Diffusion coefficient of a generalized exclusion process with up to 2 particles a site

Each site of an infinite chain holds 0 to 2 particles. Strings of adjacent sites change at these rates:
10 ⇌ 01: 1 both ways
11 ⇌ 02: 3 both ways
20 ⇌ 11: 3 both ways
21 ⇌ 12: 4 both ways
In equilibrium the sites are independent, and 0, 1, 2 have probabilities 1/7, 2/7, 4/7. Particles are conserved, so there is no gap: if nothing else is conserved, hydrodynamics predicts that a wave of small wave number k relaxes at the rate Dk². Bound the Green–Kubo coefficient D.

Bounds are rounded outwards (lower ones down, upper ones up). Percentages come from the printed bounds, and the one after “at least” is rounded down.

The density is 10/7, and the particle number's variance per site is χ = 26/49. By the Varadhan–Spohn formula, Dχ is the infimum of ΣPc(d + δG)². The sum is over the forward moves, of probability P, rate c and particle displacement d, and δG is the change in any weighted count G of local patterns. G = 0 gives Dχ ≤ (2/49) + (4/49)(3) + (4/49)(3) + (8/49)(4) = 58/49, so D ≤ 29/13.

Upper bounds. Let N count a pattern, with * for any site. Scaling one count optimally removes b²/A, where b = ΣPc·d·δG and A = ΣPc·δG². For G = N(12) − N(21), the flux Pc splits by (d, δG) as (1, −1): 432/2401, (1, 0): 1818/2401, (1, 1): 528/2401, (1, 2): 64/2401. The distinct gains from a pattern of up to 3 sites that contains no 0, alone or less its mirror image:
G | b | A | D ≤
N(12) | 16/343 | 1440/2401 | 2.224
N(112) | 32/2401 | 0.5535 | 2.231
N(122) | 64/2401 | 0.4015 | 2.228
N(12) − N(21) | 32/343 | 1216/2401 | 2.199
N(112) − N(211) | 64/2401 | 0.2432 | 2.226
N(122) − N(221) | 128/2401 | 0.3938 | 2.218
Together, N(12) − N(21) and N(122) − N(221) have A = [[1216/2401,3072/16807], [3072/16807,46336/117649]] and b = (32/343, 128/2401). The weights −A⁻¹b = (−133/818, −49/818) remove b·A⁻¹b, and give D ≤ 2.197.

Lower bounds. Take other reversible rates a, of either sign, on the same moves, such that forward minus backward rates in a window equal h(window less its last site) − h(window less its first). Then ΣPa·δG = 0 for every G, and Cauchy–Schwarz gives Dχ ≥ (ΣPad)²/Σ(Pa²/c).
With each rule padded to 2 sites, take a = 1 for 11→02, 1 for 20→11, 1 for 21→12, and otherwise 0. Then h = [2], where brackets test a pattern. So Dχ ≥ (16/49)²/(2/21), and D ≥ 192/91.
With each rule padded to 4 sites, take a = 2 for 0100→0010, 3 for 0101→0011, 2 for 0102→0012, 3 for 1100→1010, 4 for 1101→1011, 3 for 1102→1012, 2 for 2100→2010, 3 for 2101→2011, 2 for 2102→2012, 11 for 0110→0020, 11 for 0111→0021, 13 for 0112→0022, 11 for 1110→1020, 11 for 1111→1021, 13 for 1112→1022, 9 for 2110→2020, 9 for 2111→2021, 11 for 2112→2022, 11 for 0200→0110, 11 for 0201→0111, 9 for 0202→0112, 11 for 1200→1110, 11 for 1201→1111, 9 for 1202→1112, 13 for 2200→2110, 13 for 2201→2111, 11 for 2202→2112, 9 for 0210→0120, 12 for 0211→0121, 11 for 0212→0122, 12 for 1210→1120, 15 for 1211→1121, 14 for 1212→1122, 11 for 2210→2120, 14 for 2211→2121, 13 for 2212→2122. Then h = 2[*1*] + [*11] + 11[*2*] + 2[*22] − [1*1] + [11*] − 4[112] + 4[121] + 2[2*2] − 4[211] − 4[212] + 2[22*] − 4[222]. So Dχ ≥ (1380/343)²/(100454/7203), and D ≥ 2.187.

Optimizing over all patterns, or all such rates, within a window:
sites | independent choices of a | D ≥ | D ≤ | seconds
2 | 2 | 2.118 | 2.1984 | <0.01
3 | 2 | 2.118 | 2.1959 | 0.01
4 | 8 | 2.1882 | 2.1955 | 0.1
5 | 16 | 2.1896 | 2.1954 | 1
6 | 54 | 2.1943 | – | 0.7

So 2.1943 ≤ D ≤ 2.1954, a width of 0.050% of the upper bound. The uncorrelated estimate G = 0 is too high by at least 1.6%. With the same rates at other densities (a on 5 sites, G on 4):
density | bound from G = 0 | D ≥ | D ≤
26/103 | 1.306 | 1.292 | 1.293
14/19 | 1.649 | 1.610 | 1.614
78/43 | 2.968 | 2.952 | 2.955
666/343 | 3.540 | 3.536 | 3.537